A particle in a floor plan of eleven rectangles

· A · · ·
B C D E F
G H I · ·
· J K · ·

The columns are 1, 4, 2, 2 and 4 wide, and the rows, from the top, 1, 1, 2 and 4 high. Bound the lowest eigenvalue λ of the continuum −∇² in the lettered region, with ψ = 0 on its walls. Where is the coarse lower bound's slack?

Bounds are rounded outwards (lower ones down, upper ones up). Gaps come from the printed bounds.

Enlarging the region lowers λ, so the enclosing 13×8 box gives λ ≥ π²(1/169 + 1/64) ≥ 0.2126. Rounding it into a disc of the same area 55 also lowers it (Faber–Krahn), so λ ≥ 2.4048²π/55 ≥ 0.3303. Along a wall-to-wall chord of length ℓ, the kinetic energy is at least π²/ℓ² per unit probability. Summed over the axis-parallel chords through a point, 1/ℓ² is 1/169 + 1/64 = 233/10816 in C; 1/169 + 1/49 = 218/8281 in D; 1/64 + 1/49 = 113/3136 in H; 1/49 + 1/49 = 2/49 in I; 1/64 + 1/36 = 25/576 in J; 1/49 + 1/36 = 85/1764 in K; and no less in A, B, E, F and G. So λ ≥ 233π²/10816 ≥ 0.2126.

The inscribed 6×7 rectangle CDHIJK gives λ ≤ 85π²/1764 ≤ 0.4756. A better trial state mixes the normalized ground states of three rectangles, each extended by zero: u₁ on CDHIJK (6×7, level 0.4756), u₂ on ACHJ (4×8, level 0.7711) and u₃ on BCDGHI (7×3, level 1.299). Where they overlap, (∫uᵢuⱼ, ∫∇uᵢ·∇uⱼ) is (0.787, 0.338) for u₁u₂; (0.479, 0.194) for u₁u₃; (0.544, 0.194) for u₂u₃. These are rounded to the safe side, and ψ = 20u₁ + 2u₂ + u₃ has ∫ψ² ≥ 489.296 and ∫|∇ψ|² ≤ 230.1994, so λ ≤ 0.4705.

Hersch's method gives each shared edge its own number p, and adds p∫ψ² over that edge to the energy on one side and −p∫ψ² on the other, which changes nothing in total. Each rectangle then separates into intervals with these Robin coefficients at their ends (∞ at walls), and λ is at least the lowest rectangle's level. The table gives each interval's two coefficients and its ground state, with rounded constants and coordinates measured within the rectangle, and adds up the exact levels, each rounded down.

rectangle | x ends: ground state | y ends: ground state | level ≥
A | (∞, ∞): sin(πx/4) | (−1.06, ∞): sinh(0.427(1−y)) | 0.616 − 0.183 = 0.433
B | (∞, −1.2): sinh(0.790x) | (−0.62, ∞): sin(1.03(1−y)) | −0.625 + 1.057 = 0.432
C | (1.2, 0.72): sin(0.525x + 0.41) | (−0.43, 1.06): sin(0.379(1−y) + 0.34) | 0.275 + 0.143 = 0.418
D | (−0.72, 3.07): sinh(0.655(2−x) + 0.22) | (−0.7, ∞): sin(0.921(1−y)) | −0.430 + 0.847 = 0.417
E | (−3.07, 3.07): exp(−3.07x) | (∞, ∞): sin(πy) | −9.425 + 9.869 = 0.444
F | (−3.07, ∞): sinh(3.07(4−x)) | (∞, ∞): sin(πy) | −9.425 + 9.869 = 0.444
G | (∞, −1.22): sinh(0.831x) | (∞, 0.62): sin(1.05y) | −0.690 + 1.106 = 0.416
H | (1.22, 0.35): sin(0.464x + 0.36) | (0.05, 0.43): cos(0.442y − 0.11) | 0.214 + 0.195 = 0.409
I | (−0.35, ∞): sin(0.460(2−x)) | (−0.04, 0.7): sin(0.454(2−y) + 0.58) | 0.211 + 0.205 = 0.416
J | (∞, 0.33): sin(0.532x) | (∞, −0.05): sin(0.358y) | 0.282 + 0.128 = 0.410
K | (−0.33, ∞): sin(0.488(2−x)) | (∞, 0.04): sin(0.417y) | 0.238 + 0.173 = 0.411

Hence λ ≥ 0.409, set by H. Subdividing tightens this. Each row below uses the optimal p on its grid for the lower bound, and Rayleigh–Ritz with piecewise biquadratic functions for the upper one. Graded parts grow as 1:3:5:… from both ends.

parts per side | numbers p | functions | lower | upper | gap/upper | time
1 | 13 | 27 | 0.412 | 0.432 | 4.6% | 8 ms
2 equal | 70 | 141 | 0.416 | 0.428 | 2.8% | 20 ms
4 equal | 316 | 633 | 0.4209 | 0.4265 | 1.3% | 50 ms
8 equal | 1336 | 2673 | 0.4233 | 0.4259 | 0.61% | 0.1 s
8 graded | 1336 | 2673 | 0.4244 | 0.4257 | 0.31% | 0.1 s
16 graded | 5488 | 10977 | 0.42523 | 0.42558 | 0.082% | 0.9 s

The certificate's 0.409 closes 83% of the gap between Faber–Krahn's 0.3303 and the upper bound 0.42558.

With undivided rectangles, the best p makes all 11 levels equal, and their Lagrange multipliers act as probabilities. On the best trial state the 11 inequalities have a total slack of 0.42558 − 0.412 ≈ 0.014. The shares, uncertified, are:

rectangle | multiplier | trial probability | slack
J | 39.7% | 41.5% | 9.2%
H | 36.6% | 35.4% | 48.9%
K | 9.1% | 9.3% | 0.1%
I | 6.0% | 6.3% | 0.4%
C | 6.6% | 5.9% | 26.7%
A | 0.9% | 0.7% | 6.1%
D | 0.5% | 0.5% | 3.0%
G | 0.5% | 0.3% | 4.7%
B | 0.1% | 0.1% | 0.8%
the other two together | <0.1% | <0.1% | 0.1%